The transverse-field Ising model on a polyhedron of 12 triangles and 2 quadrilaterals, at Γ = 1.5

With Pauli matrices on 10 sites, H = C − Γ Σ Xᵢ and C = Σ J ZᵢZⱼ over 22 bonds:
J = 2 on 1–2, 5–6, 5–10
J = 1 on 1–4, 1–9, 2–3, 2–7, 6–7, 6–8, 7–9, 8–10, 9–10
J = −1 on 1–10, 2–6, 3–4, 3–5, 3–6, 4–5, 4–10, 6–10, 7–8, 8–9
Bound the lowest energy E₀.

Bounds are rounded outwards (lower ones down, upper ones up), and the values g(b) are rounded down before they are summed. Errors come from the printed bounds.

C is least, −15, in 2 configurations, such as {3,4,5,7,8,9} down, which frustrates 1–2, 3–6, 4–10, 7–9. So −15 − 10×1.5 = −30 ≤ E₀ ≤ −15. Give each site half of its bonds' energy, of size at most ½Σ|J|. Xᵢ anticommutes with that, so E₀ ≥ −5×√(1.5² + 2²) − 2×√(1.5² + 2.5²) − √(1.5² + 3²) − 2×√(1.5² + 3.5²) ≥ −29.301. That ignores frustration. Sharing out only 0.45C, and bounding the rest by C's minimum, E₀ ≥ −0.55×15 − 5×√(1.5² + 0.9²) − 2×√(1.5² + 1.125²) − √(1.5² + 1.35²) − 2×√(1.5² + 1.575²) ≥ −27.115.

No off-diagonal element is positive, so E₀ ≥ min Hψ/ψ over configurations, for any ψ > 0 (Barta). Take ψ = r^(C/2) with r = 0.77. If flipping site i raises C by 2bᵢ, then Hψ/ψ = Σ g(bᵢ) with g(b) = −b/2 − 1.5×0.77ᵇ, which is at least −3.741 at b = 7, −3.313 at 6, −2.907 at 5, −2.528 at 4, −2.185 at 3, −1.89 at 2, −1.655 at 1, −1.5 at 0, −1.449 at −1, −1.53 at −2, −1.786 at −3, −2.268 at −4, −3.042 at −5, −4.197 at −6, −5.847 at −7. The worst configuration at each value of C:
C | configurations | down spins of the worst | Hψ/ψ
−15 | 2 | {3,4,5,7,8,9} | g(6) + 2g(5) + g(4) + 4g(2) + 2g(1) ≥ −22.525
−13 | 24 | {1,3,4,5,7,8,9} | g(6) + 2g(5) + g(4) + g(3) + 2g(2) + 2g(0) + g(−1) ≥ −22.069
−11 | 18 | {3,5,7,8,9} | g(7) + g(5) + 2g(4) + 2g(2) + g(1) + g(0) + g(−1) + g(−2) ≥ −21.618
−9 | 40 | {2,3,5,7,8,9} | g(7) + 2g(4) + 2g(3) + g(2) + g(0) + g(−1) + 2g(−2) ≥ −21.066
−7 | 58 | {3,5,7,8} | 2g(5) + 2g(4) + g(2) + g(1) + g(0) + 2g(−2) + g(−3) ≥ −20.761
−5 | 84 | {1,3,4,5,7,9} | g(6) + g(5) + g(3) + g(2) + g(1) + 2g(0) + g(−1) + g(−2) + g(−4) ≥ −20.197
−3 | 152 | {1…5,7,8,9} | g(6) + g(4) + 2g(3) + 4g(0) + 2g(−5) ≥ −22.295
−1 | 120 | {1,3,4,7,8} | g(5) + g(4) + g(2) + 2g(1) + 2g(0) + g(−2) + g(−3) + g(−6) ≥ −21.148
1 | 152 | {1,3,4,6} | g(3) + 2g(2) + 2g(1) + 2g(0) + 2g(−2) + g(−7) ≥ −21.182
3 | 136 | {1,2,4,6} | g(3) + 2g(2) + g(1) + 3g(0) + g(−3) + g(−4) + g(−7) ≥ −22.021
5 | 74 | {1…5,7,9} | g(6) + 2g(1) + 2g(0) + 2g(−2) + g(−4) + 2g(−5) ≥ −21.035
7 | 96 | {1,2,3,4,6,7} | g(3) + g(2) + 2g(0) + 3g(−2) + 2g(−3) + g(−7) ≥ −21.084
9 | 42 | {1,2,3,4,7,8,9} | g(4) + 2g(0) + 2g(−1) + 2g(−2) + 2g(−5) + g(−6) ≥ −21.767
11 | 12 | {5,6,8} | g(3) + g(0) + 4g(−2) + g(−3) + g(−4) + 2g(−5) ≥ −19.943
13 | 12 | {1,2,3,4,7} | g(2) + g(0) + 3g(−2) + 2g(−3) + 2g(−5) + g(−6) ≥ −21.833
17 | 2 | {1,2,3,4,7,9} | 4g(−2) + 2g(−3) + g(−4) + 2g(−5) + g(−6) ≥ −22.241
So Barta's bound is E₀ ≥ −22.525.

The eigenvector certifies −20.60168 ≤ E₀ ≤ −20.60167. It has mean X ≈ 0.67, and weight ≈ 0.12 on the 2 minima of C. Optimized Barta and Rayleigh bounds, with sizes counted after symmetry, and errors from that upper end relative to the 5.60167 that it gains below −15:
  log ψ ∝ C (1 parameter): −22.492 (34%) and −20.309 (5.2%)
  a weight per bond (13 parameters): −21.336 (13%) and −20.489 (2.0%)
  + ZᵢZⱼ at distance 2 (24 parameters): −20.931 (5.9%) and −20.575 (0.48%)
  + all ZᵢZⱼ (25 parameters): −20.931 (5.9%) and −20.575 (0.48%)
  + any function of each bᵢ (42 parameters, 0.1 s): −20.729 (2.3%) and −20.5945 (0.13%)
Minimizing ⟨H⟩ subject only to ⟨O†O⟩ ≥ 0 needs no enumeration. It gives −21.478 (16%; 81 moments) with O spanned by 1 and single Paulis, −21.453 (15%; 243 moments) with bond ZZ too and −20.644 (0.76%; 1906 moments, 2 s) with all bond strings.

The two simple lower bounds at other fields, each retuned, with wC shared out among the sites and the rest bounded by C's minimum:
Γ | w | anticommutation ≥ | r | Barta ≥ | E₀ ≤
0.25 | 0.05 | −17.06 | 0.565 | −15.67 | −15.15
1 | 0.3 | −23.08 | 0.715 | −19.25 | −17.59
3 | 0.9 | −39.23 | 0.8586 | −34.63 | −32.78
10 | 1 | −103.24 | 0.9519 | −101.57 | −100.78